Josephson array at offset charge 1/2 on the kagome lattice: moment bootstrap

On the infinite kagome lattice (corner-sharing triangles), each site has a phase θ and an integer charge n = −i∂/∂θ. A site has 4 neighbours. With ν = n − 1/2 and θ_ij = θ_i − θ_j,
H = ½ Σ ν_i² + (1/6) Σ_⟨ij⟩ ν_i ν_j − (1/8) Σ_⟨ij⟩ cos θ_ij.
Bound the ground-state energy per site, e.

Bounds and proved ranges are rounded outwards (lower ends down, upper ends up). Gaps come from the rounded bounds.

A first lower bound is an uncertainty relation. Let C + iS = (1/8) Σ_j exp i(θ − θ_j) around a site, so that C² + S² ≤ 1/4. For A = ν − i(3/2)S, A†A ≥ 0 reads ν² ≥ (3/2)C − (9/4)S². Using 2ν_i ν_j ≥ −ν_i² − ν_j², a site's energy is at least (1/6)ν² − ½C ≥ (3/8)C² − ¼C − 3/32, so e ≥ −13/96. Using instead ν² ≥ 1/4 and C ≤ 1/2 gives −5/24.

Trial states give the upper bounds 0.0456 from a mean-field product with ⟨n⟩ = 0.50 and |⟨exp iθ⟩| = 0.62; 0.0317 from a product of clusters of 3 sites.

The bootstrap works with the moments of a large periodic lattice's ground state, which stays a ground state when averaged over the space group, complex conjugation, the global phase and (θ, ν) → (−θ, −ν). Let 1 be a neighbour of site 0, and average over the choices. Products are Weyl-ordered. Then
e = ½⟨ν²⟩ + (1/3)⟨ν₀ν₁⟩ − ¼⟨cos(θ₀ − θ₁)⟩.
Minimizing this under constraints that the ground state obeys gives a lower bound. For any operators O, the matrix ⟨O†O′⟩ is positive (positivity), and ⟨[H, O]⟩ = 0 (stationarity). As no O can lower the energy, the matrix G(O, O′) = ½⟨O†[H, O′] + O′†[H, O]⟩ is positive too (stability). For example,
G(ν, ν) = ¼⟨cos(θ₀ − θ₁)⟩
G(exp(iθ), exp(iθ)) = 1/2

The first rung is positivity for the operators 1, ν₀, and ν_j and exp ±iθ_0j for the 4 neighbours j of site 0. Later rungs add stationarity and stability, which grow with the moments in use, and these groups of operators (not counting any that the first rung has):
phases (27 operators): exp iθ within three steps
far (28 operators): ν and exp iθ_ij on bonds with an end within one step
two-step (28 operators): exp iθ_ik for two-step paths ijk that contain site 0
doubles (44 operators): exp 2iθ_ij on bonds at site 0, and exp ±i(θ_ji + θ_jk) for paths ijk that contain site 0
kicks (26 operators): exp iθ_i times 1, ν_i, ν_j or exp iθ_ij on the same bonds
currents (16 operators): ν_i exp ±iθ_ij there
integers: ⟨O†N(N − 1)O′⟩ is positive for phase factors O, as N = n₀ or n₀ + n_j is a whole number
Each dual certificate is checked in interval arithmetic. Its residual is controlled by a priori bounds from ⟨ν²⟩ ≤ 2.8, which holds because e is at most the energy of n = 0.

Each row keeps the earlier constraints. Where there was a choice, the first column shows the gap that each candidate would leave, and the best was taken. Gaps to 0.0317 are relative to the best trial state's gain over the state n = 0, which is 5/24 − 0.0317 ≈ 0.1766.
gap if added | added | moments | largest matrix | e ≥ | gap | seconds (other candidates excluded)
– | first rung | 11 | 14 | −0.0641 | 54% | 0.01
phases 54%, far 51%, two-step 48%, doubles 43%, kicks 40%, currents 41%, integers 44%, stationarity 54%, stability 54% | kicks | 33 | 26 | −0.0397 | 40% | 0.02
phases 38%, far 39%, two-step 39%, doubles 40%, currents 40%, integers 29%, stationarity 40%, stability 39% | integers | 66 | 26 | −0.0198 | 29% | 0.03
phases 26%, far 26%, two-step 28%, doubles 29%, currents 26%, stationarity 29%, stability 29% | far | 130 | 42 | −0.0134 | 26% | 0.04
phases 25%, two-step 25%, doubles 25%, currents 20%, stationarity 25%, stability 26% | currents | 142 | 58 | −0.0040 | 20% | 0.06
phases 20%, two-step 20%, doubles 19%, stationarity 20%, stability 20% | doubles | 279 | 102 | −0.0018 | 19% | 0.2
phases 19%, two-step 19%, stationarity 19%, stability 19% | two-step | 455 | 126 | −0.0011 | 19% | 0.4
phases 19%, stationarity 18%, stability 19% | stationarity | 455 | 126 | −0.0008 | 18% | 0.4
phases 18%, stability 18% | stability | 1133 | 126 | −0.0006 | 18% | 2
– | phases | 1403 | 126 | −0.0006 | 18% | 4
The last rung has 77 stationarity equations. Its gap is 34% without integers, 23% without currents, 20% without far, 19% without doubles, 19% without two-step, 19% without stationarity and still 18% without any one of stability, phases or kicks.

Some optimal moments of the first and last rungs follow. They are uncertified, and quantities at an optimum use their unrounded values. Extremizing a moment on the last rung, with the energy held below the best trial state's, proves a range for it. A dash marks a first-rung moment that isn't in e.
moment | first rung | last rung | proved range
⟨ν²⟩ | 0.11 | 0.29 | 0.24 to 0.43
⟨cos(θ₀ − θ₁)⟩ | 0.45 | 0.47 | 0.23 to 0.56
⟨ν₀ν₁⟩ | −0.03 | −0.08 | −0.15 to 0.01
⟨cos(2θ₀ − 2θ₁)⟩ | – | 0.03 | −0.11 to 0.20
In all, −0.0006 ≤ e ≤ 0.0317.

With kicks, integers, far, currents and doubles added, at other Josephson couplings:
factor | e ≥ | trial state's e | ⟨ν²⟩
1/4 | 0.071 | 0.094 | 0.249 to 0.323
1/2 | 0.050 | 0.078 | 0.24 to 0.37
2 | −0.131 | −0.086 | 0.25 to 0.65
4 | −0.445 | −0.388 | 0.31 to 0.97